A ground-state mean from energy bounds: the transverse-field Ising model on an open chain of four sites

Each site has a spin ½ with Pauli matrices X, Y, Z, and a string is a product of these. Enclose ⟨O⟩ in any ground state, for
  (a) H = 2Z₁Z₂ + 2Z₂Z₃ + 2Z₃Z₄ − 2X₁ − 5X₂ − 5X₃ − 2X₄
    O = −Z₁Z₂ − Z₂Z₃ − Z₃Z₄
  (b) H = Z₁Z₂ + Z₂Z₃ + Z₃Z₄ − X₁ − X₂ − X₃ − X₄
    O = X₁ + X₂ + X₃ + X₄
  (c) H = −3Z₁Z₂ − 3Z₂Z₃ − 3Z₃Z₄ − X₁ − X₂ − X₃ − X₄
    O = Z₂Z₃

Bounds are rounded outwards (lower ones down, upper ones up). Percentages come from the rounded numbers as printed.

(a) For an upper bound, start from the state with X₁ = X₂ = X₃ = X₄ = 1. With c = cos θ and s = sin θ, U = exp(iθG/2) has U†PU = cP + i·sPG if P anticommutes with G. Apply U in turn for
  G = Z₃Y₄, c₁ = 24/25, s₁ = −7/25
  G = Z₁Y₂, c₂ = 24/25, s₂ = −7/25
  G = Y₂Z₃, c₃ = 40/41, s₃ = −9/41
Only products of the fixed strings have nonzero means in the starting state, so ⟨Z₁Z₂⟩ = s₂c₃ = −56/205, ⟨Z₂Z₃⟩ = c₂s₃ = −216/1025, ⟨Z₃Z₄⟩ = s₁ = −7/25, ⟨X₁⟩ = c₂ = 24/25, ⟨X₂⟩ = c₂c₃ = 192/205, ⟨X₃⟩ = c₁c₃ = 192/205, ⟨X₄⟩ = c₁ = 24/25. This gives ⟨H⟩ = 2·(−56/205) + 2·(−216/1025) + 2·(−7/25) − 2·(24/25) − 5·(192/205) − 5·(192/205) − 2·(24/25) ≤ −14.7336.

If K = H + λO has ⟨K⟩ ≥ L in every state, then in a ground state λ⟨O⟩ is at least L minus the trial energy.

For λ = 3/2, K = (1/2)Z₁Z₂ + (1/2)Z₂Z₃ + (1/2)Z₃Z₄ − 2X₁ − 5X₂ − 5X₃ − 2X₄. On any set of mutually anticommuting strings P, Σ⟨P⟩² ≤ 1, because the operator Σ⟨P⟩P has the mean Σ⟨P⟩² and squares to that same number. These inequalities can be added with weights. The weighted sets
  3 × {Z₁Z₂, X₁}
  4 × {Z₁Z₂, X₂}
  3 × {Z₂Z₃, X₂}
  3 × {Z₂Z₃, X₃}
  4 × {Z₃Z₄, X₃}
  3 × {Z₃Z₄, X₄}
add up to 7⟨Z₁Z₂⟩² + 6⟨Z₂Z₃⟩² + 7⟨Z₃Z₄⟩² + 3⟨X₁⟩² + 7⟨X₂⟩² + 7⟨X₃⟩² + 3⟨X₄⟩² ≤ 20. By Cauchy–Schwarz, with each squared coupling divided by its coefficient in that sum,
  ⟨K⟩² ≤ 20·((1/4)/7 + (1/4)/6 + (1/4)/7 + 4/3 + 25/7 + 25/7 + 4/3) = 8335/42,
so ⟨O⟩ ≥ (−√(8335/42) + 14.7336)/(3/2) ≥ 0.430.

For λ = −3/2, K = (7/2)Z₁Z₂ + (7/2)Z₂Z₃ + (7/2)Z₃Z₄ − 2X₁ − 5X₂ − 5X₃ − 2X₄. The weighted sets
  3 × {Z₁Z₂, X₁}
  4 × {Z₁Z₂, X₂}
  4 × {Z₂Z₃, X₂}
  4 × {Z₂Z₃, X₃}
  4 × {Z₃Z₄, X₃}
  3 × {Z₃Z₄, X₄}
add up to 7⟨Z₁Z₂⟩² + 8⟨Z₂Z₃⟩² + 7⟨Z₃Z₄⟩² + 3⟨X₁⟩² + 8⟨X₂⟩² + 8⟨X₃⟩² + 3⟨X₄⟩² ≤ 22. By Cauchy–Schwarz,
  ⟨K⟩² ≤ 22·((49/4)/7 + (49/4)/8 + (49/4)/7 + 4/3 + 25/8 + 25/8 + 4/3) = 14729/48,
so ⟨O⟩ ≤ (√(14729/48) − 14.7336)/(3/2) ≤ 1.856.

Hence 0.430 ≤ ⟨O⟩ ≤ 1.856, which is 24% of [−3, 3]. Numerically (uncertified) ⟨O⟩ ≈ 0.787.

(b) For an upper bound, start from the state with X₁ = X₂ = X₃ = X₄ = 1. Apply U in turn for
  G = Y₃Z₄, c₁ = 15/17, s₁ = −8/17
  G = Y₂Z₃, c₂ = 15/17, s₂ = −8/17
  G = Y₁Z₂, c₃ = 15/17, s₃ = −8/17
Then ⟨Z₁Z₂⟩ = s₃ = −8/17, ⟨Z₂Z₃⟩ = s₂ = −8/17, ⟨Z₃Z₄⟩ = s₁ = −8/17, ⟨X₁⟩ = c₃ = 15/17, ⟨X₂⟩ = c₂c₃ = 225/289, ⟨X₃⟩ = c₁c₂ = 225/289, ⟨X₄⟩ = c₁ = 15/17. This gives ⟨H⟩ = −8/17 − 8/17 − 8/17 − 15/17 − 225/289 − 225/289 − 15/17 = −1368/289 ≤ −4.7335.

For λ = 1/2, K = Z₁Z₂ + Z₂Z₃ + Z₃Z₄ − (1/2)X₁ − (1/2)X₂ − (1/2)X₃ − (1/2)X₄. The weighted sets
  3 × {Z₁Z₂, X₁}
  1 × {Z₁Z₂, X₂}
  2 × {Z₂Z₃, X₂}
  2 × {Z₂Z₃, X₃}
  1 × {Z₃Z₄, X₃}
  3 × {Z₃Z₄, X₄}
add up to 4⟨Z₁Z₂⟩² + 4⟨Z₂Z₃⟩² + 4⟨Z₃Z₄⟩² + 3⟨X₁⟩² + 3⟨X₂⟩² + 3⟨X₃⟩² + 3⟨X₄⟩² ≤ 12. By Cauchy–Schwarz,
  ⟨K⟩² ≤ 12·(1/4 + 1/4 + 1/4 + (1/4)/3 + (1/4)/3 + (1/4)/3 + (1/4)/3) = 13,
so ⟨O⟩ ≥ (−√13 + 4.7335)/(1/2) ≥ 2.255.

For λ = −3/2, K = Z₁Z₂ + Z₂Z₃ + Z₃Z₄ − (5/2)X₁ − (5/2)X₂ − (5/2)X₃ − (5/2)X₄. The weighted sets
  3 × {Z₁Z₂, X₁}
  1 × {Z₁Z₂, X₂}
  2 × {Z₂Z₃, X₂}
  2 × {Z₂Z₃, X₃}
  1 × {Z₃Z₄, X₃}
  3 × {Z₃Z₄, X₄}
add up to 4⟨Z₁Z₂⟩² + 4⟨Z₂Z₃⟩² + 4⟨Z₃Z₄⟩² + 3⟨X₁⟩² + 3⟨X₂⟩² + 3⟨X₃⟩² + 3⟨X₄⟩² ≤ 12. By Cauchy–Schwarz,
  ⟨K⟩² ≤ 12·(1/4 + 1/4 + 1/4 + (25/4)/3 + (25/4)/3 + (25/4)/3 + (25/4)/3) = 109,
so ⟨O⟩ ≤ (√109 − 4.7335)/(3/2) ≤ 3.805.

Hence 2.255 ≤ ⟨O⟩ ≤ 3.805, which is 19% of [−4, 4]. Numerically ⟨O⟩ ≈ 3.240.

(c) For an upper bound, take these blocks side by side (unnormalized, with Z = 1 on ↑):
  6|↑⟩ + |↓⟩ on site 1, with ⟨X₁⟩ = 12/37, ⟨Z₁⟩ = 35/37
  7|↑↑⟩ + |↑↓⟩ + |↓↑⟩ on sites 2 and 3, with ⟨X₂⟩ = ⟨X₃⟩ = 14/51, ⟨Z₂⟩ = ⟨Z₃⟩ = 49/51, ⟨Z₂Z₃⟩ = 47/51
  6|↑⟩ + |↓⟩ on site 4, with ⟨X₄⟩ = 12/37, ⟨Z₄⟩ = 35/37
A term's mean is the product of its parts' means in the blocks. This gives ⟨H⟩ = −3·(35/37)·(49/51) − 3·(47/51) − 3·(49/51)·(35/37) − 12/37 − 14/51 − 14/51 − 12/37 ≤ −9.4154.

For λ = 3, K = −3Z₁Z₂ − 3Z₃Z₄ − X₁ − X₂ − X₃ − X₄. The weighted sets
  1 × {Z₁Z₂, X₁}
  1 × {Z₁Z₂, X₂}
  1 × {Z₃Z₄, X₃}
  1 × {Z₃Z₄, X₄}
add up to 2⟨Z₁Z₂⟩² + 2⟨Z₃Z₄⟩² + ⟨X₁⟩² + ⟨X₂⟩² + ⟨X₃⟩² + ⟨X₄⟩² ≤ 4. By Cauchy–Schwarz,
  ⟨K⟩² ≤ 4·(9/2 + 9/2 + 1 + 1 + 1 + 1) = 52,
so ⟨O⟩ ≥ (−√52 + 9.4154)/3 ≥ 0.734.

From above we keep the trivial ⟨O⟩ ≤ 1.

Hence 0.734 ≤ ⟨O⟩ ≤ 1.000, which is 13% of [−1, 1]. Numerically ⟨O⟩ ≈ 0.955.